Ground state of a quantum tree with four Dirichlet ends

The wires are AD, EF, EG, GH, HI, IK, MN, CO, GO, HO, MO of length 1; AB, AC, CE, IJ, JL, JM of length 3. On each, the Hamiltonian is −d²/dx². At an end marked O, ψ = 0. At the vertices A to N, ψ is continuous and its outgoing slopes add up to zero. Bound the lowest level λ₁.

Bounds are rounded outwards (lower ones down, upper ones up), and the tabulated energies are rounded up. Gaps come from the printed bounds.

The total length is 29, and cutting AB, AC, AD, EF, IK, JL or MN would isolate a part from O, so rearrangement onto an interval with one free end gives λ₁ ≥ π²/3364 ≥ 0.00293.

The torsion function w solves −w″ = 1. Its vertex values, named after the vertices, obey Σ(own − neighbour's)/ℓ = Σℓ/2, summed over a vertex's wires, of lengths ℓ:

10A − 2B − 2C − 6D = 21
−2A + 2B = 9
−2A + 10C − 2E = 21
−2A + 2D = 1
−2C + 14E − 6F − 6G = 15
−2E + 2F = 1
−2E + 6G − 2H = 3
−2G + 6H − 2I = 3
−6H + 14I − 2J − 6K = 15
−2I + 6J − 2L − 2M = 27
−2I + 2K = 1
−2J + 2L = 9
−2J + 14M − 6N = 15
−2M + 2N = 1

So (A, B, C, D, E, F, G, H, I, J, K, L, M, N) = (2486, 2927, 869, 2535, 830, 879, 523, 592, 1106, 1766, 1155, 2207, 662, 711)/98.

wire | ℓ | w, with x from the first end | maximum | ∫w | ∫w²
AB | 3 | 1243/49 + 3x − x²/2 | 29.867 at B | 4170/49 | 2419.5
AC | 3 | 1243/49 − 4x − x²/2 | 1243/49 at A | 53.60 | 1026.1
AD | 1 | 1243/49 + x − x²/2 | 25.87 at D | 25.70 | 660.5
CE | 3 | 869/98 + 67x/49 − x²/2 | 9.802 at x = 67/49 | 28.26 | 266.5
EF | 1 | 415/49 + x − x²/2 | 8.969 at F | 8.80 | 77.5
EG | 1 | 415/49 − 129x/49 − x²/2 | 415/49 at E | 6.99 | 49.6
GH | 1 | 523/98 + 59x/49 − x²/2 | 296/49 at H | 5.77 | 33.4
HI | 1 | 296/49 + 563x/98 − x²/2 | 79/7 at I | 8.75 | 78.8
IJ | 3 | 79/7 + 367x/98 − x²/2 | 883/49 at J | 46.21 | 723.4
IK | 1 | 79/7 + x − x²/2 | 165/14 at K | 244/21 | 135.0
JL | 3 | 883/49 + 3x − x²/2 | 22.52 at L | 3090/49 | 1331.0
JM | 3 | 883/49 − 221x/98 − x²/2 | 883/49 at J | 39.41 | 549.9
MN | 1 | 331/49 + x − x²/2 | 7.255 at N | 7.09 | 50.3
CO | 1 | 869/98 − 410x/49 − x²/2 | 8.867 at C | 4.52 | 27.0
GO | 1 | 523/98 − 237x/49 − x²/2 | 5.337 at G | 2.75 | 9.9
HO | 1 | 296/49 − 543x/98 − x²/2 | 296/49 at H | 3.10 | 12.7
MO | 1 | 331/49 − 613x/98 − x²/2 | 331/49 at M | 3.46 | 15.8

For a positive function, the least value of −w″/w is a lower bound (Barta), so λ₁ ≥ 1/max w ≥ 0.03348. As a trial state, w gives λ₁ ≤ ∫w/∫w² ≈ 404.2/7467, at most 0.05414.

Grounding one more vertex (ψ = 0 there) gives a lowest level of at most λ₂. The new torsion function peaks at 22.34 for A, 22.40 for B, 489/22 for C, 22.37 for D, 111/4 for E, 28.66 for F, 144/5 for G, 645/22 for H, 825/28 for I, 29.64 for J, 29.63 for K, 29.75 for L, 29.82 for M and 29.84 for N. With C grounded it has A = 33/2, B = 21, D = 17, E = 117/22, F = 64/11, G = 45/11, H = 60/11, I = 237/22, J = 195/11, K = 124/11, L = 489/22, M = 147/22, N = 79/11 and peaks at L, so Barta gives λ₂ ≥ 0.0449.

The energy of w is 404.2/7467 ≈ 0.05413, and its variance is 29/7467 − 0.05413² ≈ 0.000954. Temple's inequality needs λ₂ above that energy, so 0.0449 is of no use with w. Each further step solves −v″ = w and replaces w by v. The table gives its energy and variance, and Temple's bound both with λ₂ ≥ 0.0449 and with λ₂ ≥ 0.0641, which an exact count of levels proves.

step | upper | variance | lower, with 0.0449 | with 0.0641 | smaller gap/upper | time so far
1 | 0.05414 | 0.000954 | no bound | no bound | – | <1 ms
2 | 0.04834 | 8.954×10⁻⁵ | no bound | 0.04265 | 12% | 4 ms
3 | 0.046248 | 4.05×10⁻⁵ | no bound | 0.04397 | 4.9% | 6 ms
4 | 0.04514 | 2.105×10⁻⁵ | no bound | 0.04402 | 2.5% | 10 ms

With the bound on λ₂ at 1.42 times the last energy, this converges slowly. On a wire of length ℓ, a solution of energy k² is fixed by its end values, which allows an exact count. The number of levels below k² is Σ⌊kℓ/π⌋ plus the number of negative Gaussian pivots of the vertex matrix with diagonal Σ cot kℓ and off-diagonals −1/sin kℓ.

Here every kℓ is below π, so only the pivots count.

k | pivots, A to N | count
0.2098 | 7.44, 0.986, 6.90, 0.042, 6.99, 1.40, 3.02, 6.45, 7.19, 3.72, 1.14, 0.362, 6.93, 1.37 | 0
0.2099 | 7.44, 0.985, 6.90, 0.041, 6.88, 1.35, 2.43, 4.62, 5.77, 3.62, 0.151, −2.33, 12.9, 2.91 | 1

The count alone gives 0.044016 ≤ λ₁ ≤ 0.044059. The iteration's best lower bound is sharper, so in all 0.04402 ≤ λ₁ ≤ 0.044059.